Building Bazley's bound for ¹Σ⁺, ³Σ⁺ and ³Π in CHeH⁷⁺ (line, R = 1.5 bohr)

Two electrons move in the continuum around fixed nuclei: He, C and H lie on a line in that order, with spacing R, where R = 1.5. In atomic units Ĥ = h₁ + h₂ + 1/r₁₂, with h = −∇²/2 − 2/r_He − 6/r_C − 1/r_H. Energies omit the nuclear repulsion, 6/1.5 + 12/1.5 + 2/3 ≈ 12.667. The point group is C∞v, of whose rotations about the z axis only multiples of 45° are used to sort the states. In each of the sectors ¹Σ⁺ (totally symmetric), ³Σ⁺ and ³Π (transforming like x), the levels are E₀ ≤ E₁ ≤ …, with each multiplet counted once. Which configurations carry the lower bound on E₀?

Bounds are rounded outwards (lower ones down, upper ones up). Gaps and percentages come from the printed numbers.

The states of h below −1.98 are counted by the eigenvalues above 1 of its Birman–Schwinger kernel. Expanding that in 1950 Sturmians, with a bound on the rest, shows that eigenvalue number 31 is at most 0.972, so there are only 30: 10×σ + 6×π + 3×δ + φ. Gaussian orbitals |i⟩ approximate those, and 6×σ + 3×π + δ more, marked °, allow for correlation. Bounds on their residuals prove h ≥ Σ eᵢ|i⟩⟨i| − 1.98(1 − P), where P projects on all 44. These are the main ones used below, with their radius about the centre of charge, their mean inverse distance from each kind of centre (which shows where they sit) and their e:

orbital | √⟨r²⟩ | ⟨1/r_He⟩ | ⟨1/r_C⟩ | ⟨1/r_H⟩ | e
1σ | 0.333 | 0.67 | 6.00 | 0.67 | −20.002
2σ | 1.02 | 1.42 | 1.26 | 0.46 | −7.159
3σ | 1.11 | 0.50 | 1.49 | 0.98 | −6.410
1π | 0.891 | 0.64 | 1.54 | 0.61 | −6.372
4σ | 1.4 | 1.77 | 1.06 | 0.43 | −5.206
5σ | 1.8 | 0.48 | 0.83 | 1.31 | −3.971
2π | 1.6 | 0.79 | 0.77 | 0.50 | −3.893
6σ | 2.1 | 0.53 | 0.76 | 0.56 | −3.419
3π | 1.9 | 0.45 | 0.77 | 0.58 | −3.384
9σ | 3.0 | 0.37 | 0.49 | 0.53 | −2.240
10σ | 3.4 | 0.32 | 0.48 | 0.48 | −2.079
6π | 3.3 | 0.31 | 0.47 | 0.39 | −2.055
13σ° | 1.9 | 1.06 | 1.29 | 0.63 | −0.848
7π° | 2.0 | 0.52 | 1.14 | 0.52 | −0.783
9π° | 0.61 | 0.66 | 4.16 | 0.65 | 6.817
16σ° | 0.56 | 0.73 | 9.39 | 0.66 | 11.458

Without repulsion a configuration has its bare energy, the sum of its e. A state with an electron outside P is only known to lie above −20.002 − 1.98 = −21.982, a ceiling on every bound from these orbitals. Bazley's projection restores part of the repulsion: by Cauchy–Schwarz, 1/r₁₂ is at least the operator that is (Q r₁₂ Q)⁻¹ on a set Q of configurations and 0 elsewhere, so that replacement lowers every level. A bound is set either by an eigenvalue of the matrix inside Q or by something left outside. Q starts from the lowest configuration. Each later step adds the lowest one outside if that holds the bound down, and otherwise the one that gains most at that step. The first few give a certificate: with their bare energies D on a diagonal and a rounded matrix M ≥ Q r₁₂ Q, completing squares in D + M⁻¹ − x leaves as many negative ones as there are eigenvalues below x. That is done with the exact M⁻¹ and shown rounded, without terms under 0.0005, and rounding M and x can leave it a little below the table's row for the same configurations. The conclusions use each table's last row, and not these short certificates.

¹Σ⁺ has 16·17/2 (σ⊗σ) + 9·10/2 (π⊗π) + 4·5/2 (δ⊗δ) + 1·2/2 (φ⊗φ) = 192 configurations. From above, 128 correlated Gaussians give −36.4076, which leaves 3.5964 to recover from bare (1σ)².

added to Q | its bare energy | bound set by | E₀ ≥ | recovered
(1σ)² | −20.002 − 20.002 = −40.004 | Q's matrix | −37.262 | 76.2%
1σ 16σ° | −20.002 + 11.458 = −8.544 | Q's matrix | −37.198 | 78.0%
1σ 3σ | −20.002 − 6.410 = −26.412 | Q's matrix | −37.135 | 79.8%
1σ 13σ° | −20.002 − 0.848 = −20.850 | Q's matrix | −37.106 | 80.6%
1σ 6σ | −20.002 − 3.419 = −23.421 | Q's matrix | −37.072 | 81.5%
1σ 10σ | −20.002 − 2.079 = −22.081 | Q's matrix | −37.040 | 82.4%
1σ 2σ | −20.002 − 7.159 = −27.161 | Q's matrix | −37.014 | 83.1%
all 192 |  | Q's matrix | −36.674 | 92.6%

For the first three, with x = −37.146:

rows of M | rows of M⁻¹, to four decimals | diagonal of D + M⁻¹ − x
0.366  −0.064  −0.085 | 2.8718  0.4335  0.2744 | 0.0138
−0.064  0.455  −0.049 | 0.4335  2.2753  0.1534 | 30.8773
−0.085  −0.049  0.967 | 0.2744  0.1534  1.0660 | 11.8000

The quadratic form is about 30.877(v₂ + 0.014v₁ + 0.005v₃)² + 11.799(v₃ + 0.023v₁)² + 0.0014v₁². Outside Q nothing is below 1σ 2σ at −27.161, so E₀ ≥ −37.146, against the table's −37.135.

³Σ⁺ has 16·15/2 (σ⊗σ) + 9·8/2 (π⊗π) + 4·3/2 (δ⊗δ) = 162 configurations. From above, 256 correlated Gaussians give −26.1253, which leaves 1.0357 to recover from bare 1σ 2σ.

added to Q | its bare energy | bound set by | E₀ ≥ | recovered
1σ 2σ | −20.002 − 7.159 = −27.161 | 1σ 3σ | −26.412 | 72.3%
1σ 3σ | −20.002 − 6.410 = −26.412 | Q's matrix | −26.241 | 88.8%
1σ 4σ | −20.002 − 5.206 = −25.208 | Q's matrix | −26.205 | 92.3%
1σ 5σ | −20.002 − 3.971 = −23.973 | Q's matrix | −26.193 | 93.5%
1σ 6σ | −20.002 − 3.419 = −23.421 | Q's matrix | −26.188 | 93.9%
2σ 3σ | −7.159 − 6.410 = −13.569 | Q's matrix | −26.185 | 94.2%
1σ 9σ | −20.002 − 2.240 = −22.242 | Q's matrix | −26.181 | 94.6%
all 162 |  | Q's matrix | −26.134 | 99.2%

For the first three, with x = −26.206:

rows of M | rows of M⁻¹, to four decimals | diagonal of D + M⁻¹ − x
1.087  −0.073  −0.316 | 0.9900  0.0692  0.2249 | 0.0350
−0.073  0.992  0.016 | 0.0692  1.0131  0.0041 | 0.8071
−0.316  0.016  1.386 | 0.2249  0.0041  0.7727 | 1.7707

The quadratic form is about 1.771(v₃ + 0.127v₁ + 0.002v₂)² + 0.807(v₂ + 0.085v₁)² + 0.0006v₁². Outside Q nothing is below 1σ 5σ at −23.973, so E₀ ≥ −26.206, against the table's −26.205.

³Π has 16·9 (σ⊗π) + 9·4 (π⊗δ) + 4·1 (δ⊗φ) = 184 configurations. From above, 128 correlated Gaussians give −25.0585, which leaves 1.3155 to recover from bare 1σ 1π.

added to Q | its bare energy | bound set by | E₀ ≥ | recovered
1σ 1π | −20.002 − 6.372 = −26.374 | Q's matrix | −25.230 | 87.0%
1σ 3π | −20.002 − 3.384 = −23.386 | Q's matrix | −25.193 | 89.8%
1σ 7π° | −20.002 − 0.783 = −20.785 | Q's matrix | −25.179 | 90.8%
1σ 6π | −20.002 − 2.055 = −22.057 | Q's matrix | −25.158 | 92.4%
1σ 9π° | −20.002 + 6.817 = −13.185 | Q's matrix | −25.148 | 93.2%
1σ 2π | −20.002 − 3.893 = −23.895 | Q's matrix | −25.141 | 93.7%
3σ 1π | −6.410 − 6.372 = −12.782 | Q's matrix | −25.135 | 94.2%
all 184 |  | Q's matrix | −25.073 | 98.9%

For the first three, with x = −25.181:

rows of M | rows of M⁻¹, to four decimals | diagonal of D + M⁻¹ − x
0.875  −0.254  −0.108 | 1.2105  0.1862  0.1099 | 0.0175
−0.254  1.798  −0.249 | 0.1862  0.5970  0.1047 | 2.3920
−0.108  −0.249  1.612 | 0.1099  0.1047  0.6439 | 5.0399

The quadratic form is about 5.040(v₃ + 0.022v₁ + 0.021v₂)² + 2.390(v₂ + 0.077v₁)² + 0.0009v₁². Outside Q nothing is below 1σ 2π at −23.895, so E₀ ≥ −25.181, against the table's −25.179.

Taking out of the full Q every configuration with an orbital of one symmetry lowers the bounds by:

orbitals | ¹Σ⁺ | ³Σ⁺ | ³Π
σ | 3.330 (to bare (1σ)²) | 1.027 (to bare 1σ 2σ) | 1.301 (to bare 1σ 1π)
π | 0.109 | 0.009 | 1.301 (to bare 1σ 1π)
δ | 0.002 | under 0.001 | 0.014
φ | under 0.001 | unused | under 0.001

The full bounds took 19 s. In the vector that attains each (uncertified), the slack comes from the projected repulsion and from replacing h by e. Those two parts reach from the unrounded bound up to that vector's own true energy, and so need not add up to the gap to the Gaussians' upper bound. That gap is also given relative to the ionization energy (the ion's ground energy, from a separate trial function, less this level's upper bound: −20.000 + 36.407 = 16.407 for ¹Σ⁺, −20.000 + 26.125 = 6.125 for ³Σ⁺, −20.000 + 25.058 = 5.058 for ³Π).

sector | leading weights | true − projected repulsion | ⟨h₁ + h₂⟩ − bare | gap
¹Σ⁺ | (1σ)² 0.995, 1σ 3σ 0.0016 | 3.5065 − 3.2359 = 0.2706 | 0.0121 | 0.2664 (1.6%)
³Σ⁺ | 1σ 2σ 0.961, 1σ 4σ 0.024, 1σ 3σ 0.0096 | 0.9588 − 0.9542 = 0.0046 | 0.0049 | 0.0087 (0.14%)
³Π | 1σ 1π 0.981, 1σ 3π 0.012, 1σ 2π 0.0031 | 1.2462 − 1.2352 = 0.0110 | 0.0043 | 0.0145 (0.29%)